Bounds from the relative motion of a pair: 4 bosons in a 2D trap at coupling 3/2

In the 2D continuum and in oscillator units, 4 bosons have H = Σ (pᵢ² + rᵢ²)/2 + Σ 3/(2rᵢⱼ), with six pairs. Bound the lowest energy E.

Final and intermediate bounds are rounded outwards (lower ones down, upper ones up), with their coefficients rounded in the safe direction. Gaps come from the printed bounds.

1. Hall and Post's identity. Σ pᵢ² = ((Σ pᵢ)² + Σ (pᵢ − pⱼ)²)/4, and the same holds for positions. So H is the centre of mass, at 1, plus 1/2 of a sum over pairs of h = −∇² + r²/4 + 3/r.

2. The pair. If φu > 0 and Q = r(h − ε)(φu)/φ ≥ 0, then h ≥ ε at that angular momentum, by Barta's inequality. The polynomial u is the series solution of Q = 0, cut off and rounded down.
ε = 3.07, φ = exp(−0.165r²): Q = −ru″ − (1 − 0.66r²)u′ + (3 − 2.41r + 0.1411r³)u.
Then u = 1 + 3r gives Q ≥ 6.59r − 5.25r² + 0.141r³ + 0.423r⁴ ≥ r(r − 1.926)²(1.7703 + 0.423r), term by term.
ε = 3.293, φ = exp(−0.24r²): Q = −ru″ − (1 − 0.96r²)u′ + (3 − 2.333r + 0.0196r³)u.
Then u = 1 + 3r + 1.66r² gives Q ≥ 0.027r + 0.861r² − 0.6660r³ + 0.0588r⁴ + 0.03253r⁵ ≥ r²(r − 2.1)²(0.195 + 0.03253r), term by term.
The first polynomial gives E ≥ 1 + 3·3.07 = 10.21, and the last E ≥ 1 + 3·3.293 = 10.879.

3. A trial state. With all 4 in exp(−r²/2), the relative motion has the oscillator energy 3, half of it kinetic, and Σ⟨1/rᵢⱼ⟩ = 6·√(π/2) ≤ 7.5199.

4. The upper bound. Stretching only the relative coordinates by t gives ⟨H⟩ ≤ 1 + 3/(2t²) + 3t²/2 + 11.280/t. At t = 1.64, E ≤ 12.471.

Result: 10.879 ≤ E ≤ 12.471. Relative to the trial energy's rise above the free level, 12.471 − 4 = 8.471, the gaps are 26.7% (first polynomial) and 18.8% (last polynomial). The pair's numerical solution, which guided each ε, would raise 10.879 to 10.955 (uncertified).

Second case. 4 bosons have H = Σ (pᵢ² + rᵢ²)/2 + Σ 5/(2rᵢⱼ), with six pairs.

1. Hall and Post's identity. Σ pᵢ² = ((Σ pᵢ)² + Σ (pᵢ − pⱼ)²)/4, and the same holds for positions. So H is the centre of mass, at 1, plus 1/2 of a sum over pairs of h = −∇² + r²/4 + 5/r.

2. The pair.
ε = 3.9, φ = exp(−0.115r²): Q = −ru″ − (1 − 0.46r²)u′ + (5 − 3.44r + 0.1971r³)u.
Then u = 1 + 5r gives Q ≥ 21.5r − 14.9r² + 0.197r³ + 0.985r⁴ ≥ r(r − 2.180)²(4.4916 + 0.985r), term by term.
ε = 4.21, φ = exp(−0.205r²): Q = −ru″ − (1 − 0.82r²)u′ + (5 − 3.39r + 0.0819r³)u.
Then u = 1 + 5r + 5.4r² gives Q ≥ 0.01r + 14.1r² − 9.37r³ + 0.409r⁴ + 0.442r⁵ ≥ r²(r − 2.37)²(2.504 + 0.442r), term by term.
ε = 4.322, φ = exp(−0.245r²): Q = −ru″ − (1 − 0.98r²)u′ + (5 − 3.342r + 0.0099r³)u.
Then u = 1 + 5r + 5.41r² + 1.69r³ gives Q ≥ 0.018r + 0.03r² + 0.9832r³ − 0.6299r⁴ + 0.05355r⁵ + 0.01673r⁶ ≥ r³(r − 2.633)²(0.14165 + 0.01673r), term by term.
The first polynomial gives E ≥ 1 + 3·3.9 = 12.7, and the last E ≥ 1 + 3·4.322 = 13.966.

3. A trial state. As in the last case.

4. The upper bound. Stretching only the relative coordinates by t gives ⟨H⟩ ≤ 1 + 3/(2t²) + 3t²/2 + 18.800/t. At t = 1.9, E ≤ 16.726.

Result: 13.966 ≤ E ≤ 16.726. Relative to the trial energy's rise above the free level, 16.726 − 4 = 12.726, the gaps are 31.6% (first polynomial) and 21.7% (last polynomial). The pair's numerical solution would raise 13.966 to 13.996 (uncertified).

Third case. 4 bosons have H = Σ (pᵢ² + rᵢ²)/2 + Σ 7/(2rᵢⱼ), with six pairs.

1. Hall and Post's identity. Σ pᵢ² = ((Σ pᵢ)² + Σ (pᵢ − pⱼ)²)/4, and the same holds for positions. So H is the centre of mass, at 1, plus 1/2 of a sum over pairs of h = −∇² + r²/4 + 7/r.

2. The pair.
ε = 4.8, φ = exp(−0.14r²): Q = −ru″ − (1 − 0.56r²)u′ + (7 − 4.24r + 0.1716r³)u.
Then u = 1 + 7r gives Q ≥ 44.76r − 25.76r² + 0.1716r³ + 1.201r⁴ ≥ r(r − 2.627)²(6.4816 + 1.201r), term by term.
ε = 4.99, φ = exp(−0.18r²): Q = −ru″ − (1 − 0.72r²)u′ + (7 − 4.27r + 0.1204r³)u.
Then u = 1 + 7r + 11r² gives Q ≥ 0.73r + 52.1r² − 31.1r³ + 0.842r⁴ + 1.32r⁵ ≥ r²(r − 2.6)²(7.70 + 1.32r), term by term.
ε = 5.14, φ = exp(−0.225r²): Q = −ru″ − (1 − 0.9r²)u′ + (7 − 4.24r + 0.0475r³)u.
Then u = 1 + 7r + 11r² + 5.9r³ gives Q ≥ 0.76r + 0.52r² + 14.5r³ − 8.76r⁴ + 0.522r⁵ + 0.280r⁶ ≥ r³(r − 2.67)²(2.017 + 0.280r), term by term.
ε = 5.189, φ = exp(−0.245r²): Q = −ru″ − (1 − 0.98r²)u′ + (7 − 4.209r + 0.0099r³)u.
Then u = 1 + 7r + 11.19r² + 6.191r³ + 1.136r⁴ gives Q ≥ 0.031r + 0.008r² + 0.00459r³ + 0.16492r⁴ − 0.21753r⁵ + 0.061290r⁶ + 0.011246r⁷ ≥ r⁴(r − 1.31)²(0.09075 + 0.011246r), term by term.
The first polynomial gives E ≥ 1 + 3·4.8 = 15.4, and the last E ≥ 1 + 3·5.189 = 16.567.

3. A trial state. As in the last case.

4. The upper bound. Stretching only the relative coordinates by t gives ⟨H⟩ ≤ 1 + 3/(2t²) + 3t²/2 + 26.320/t. At t = 2.1, E ≤ 20.489.

Result: 16.567 ≤ E ≤ 20.489. Relative to the trial energy's rise above the free level, 20.489 − 4 = 16.489, the gaps are 30.9% (first polynomial) and 23.8% (last polynomial). The pair's numerical solution would raise 16.567 to 16.634 (uncertified).